Delsarte–Yudin bounds for 9 axes on ℝP³ with the flat-topped repulsion exp(−(r/0.7)⁴)

N = 9 undirected axes in ℝ⁴ act as classical particles. Two at an angle θ have the distance r = sin θ. (As unit quaternions they are orientations of a rigid body, and θ is half the rotation angle.) The energy E sums exp(−(r/0.7)⁴) over all 36 pairs, and E₀ is its minimum. Particles may coincide.

Bounds are rounded outwards (lower ones down, upper ones up). Gaps and the slack on the trial come from the printed bounds.

Write exp(−(r/0.7)⁴) as f(t), with t = cos²θ. The zonal polynomials of ℝP³ are P₁ = (4t − 1)/3, P₂ = (16t² − 12t + 1)/5, P₃ = (64t³ − 80t² + 24t − 1)/7, P₄ = (256t⁴ − 448t³ + 240t² − 40t + 1)/9, P₅ = (1024t⁵ − 2304t⁴ + 1792t³ − 560t² + 60t − 1)/11, … By the addition theorem, each structure factor S_k = 1 + (2/9) Σ_pairs P_k(t) is a sum of squares. For h = Σ c_k P_k,
E = 40.5 c₀ − 4.5 h(1) + Σ_pairs (f − h) + 4.5 Σ_(k≥1) c_k S_k,
so E₀ ≥ 40.5 c₀ − 4.5 h(1) if h ≤ f and c₁, c₂, … ≥ 0. Numerically f = 0.180 + 0.716 P₁ + 0.340 P₂ − 0.124 P₃ − 0.117 P₄ − 0.00913 P₅ + 0.0127 P₆ + … The negative P₃ term rules out h = f.

Linear programs find h, and interval arithmetic proves h ≤ f. The dual optimum (uncertified) gives a particle w partners at each contact point t, and its first negative S_k shows the least degree worth trying next.
degree | t (w) with w ≥ 0.01 | f(t) | lower bound | next S_k ≤ −0.002 (k ≤ 20) | seconds
1 | 0.156 (8) | 0.051 | 1.856 | – | 0.03

The best of 300 descents has, numerically, 2 kinds of site (6 + 3). Its pairs lie at t = 0.071 (×3), 0.079 (×6), 0.131 (×3), 0.176 (×6), 0.198 (×12), 0.204 (×6), where f = 0.02752, 0.02933, 0.04303, 0.05906, 0.06872, 0.07125 (at the unrounded t). Its S_k start 0.033, 0.26, 2.0, 0.36, 1.1, 1.3. Its verified energy gives 1.856 ≤ E₀ ≤ 1.995. Relative to the upper bound, the gap is 7.0% at degree 1.

A short certificate is exactly
h = 0.085 + 0.27 P₁,
with h ≤ f proved on 8 subintervals. It has h(1) = 0.355 against f(1) = 1, so E₀ ≥ 1.845. Its slack on the trial is 0.150. From unrounded values, S₁ supplies 27.2% of that. The table shares out the rest, assigning the trial's pairs to the nearest local minimum of f − h.
t | P₁ | f | h | pairs | share of slack
0.155 | −0.127 | 0.051 | 0.051 | 36 | 72.8%
1 | 1 | 1.000 | 0.355 | 0 | 0%

The same h gives E₀ ≥ 0.0425N² − 0.1775N for every N.
N | lower | upper
7 | 0.8400 | 0.9352
8 | 1.300 | 1.418
9 | 1.845 | 1.995
10 | 2.475 | 2.589
11 | 3.190 | 3.681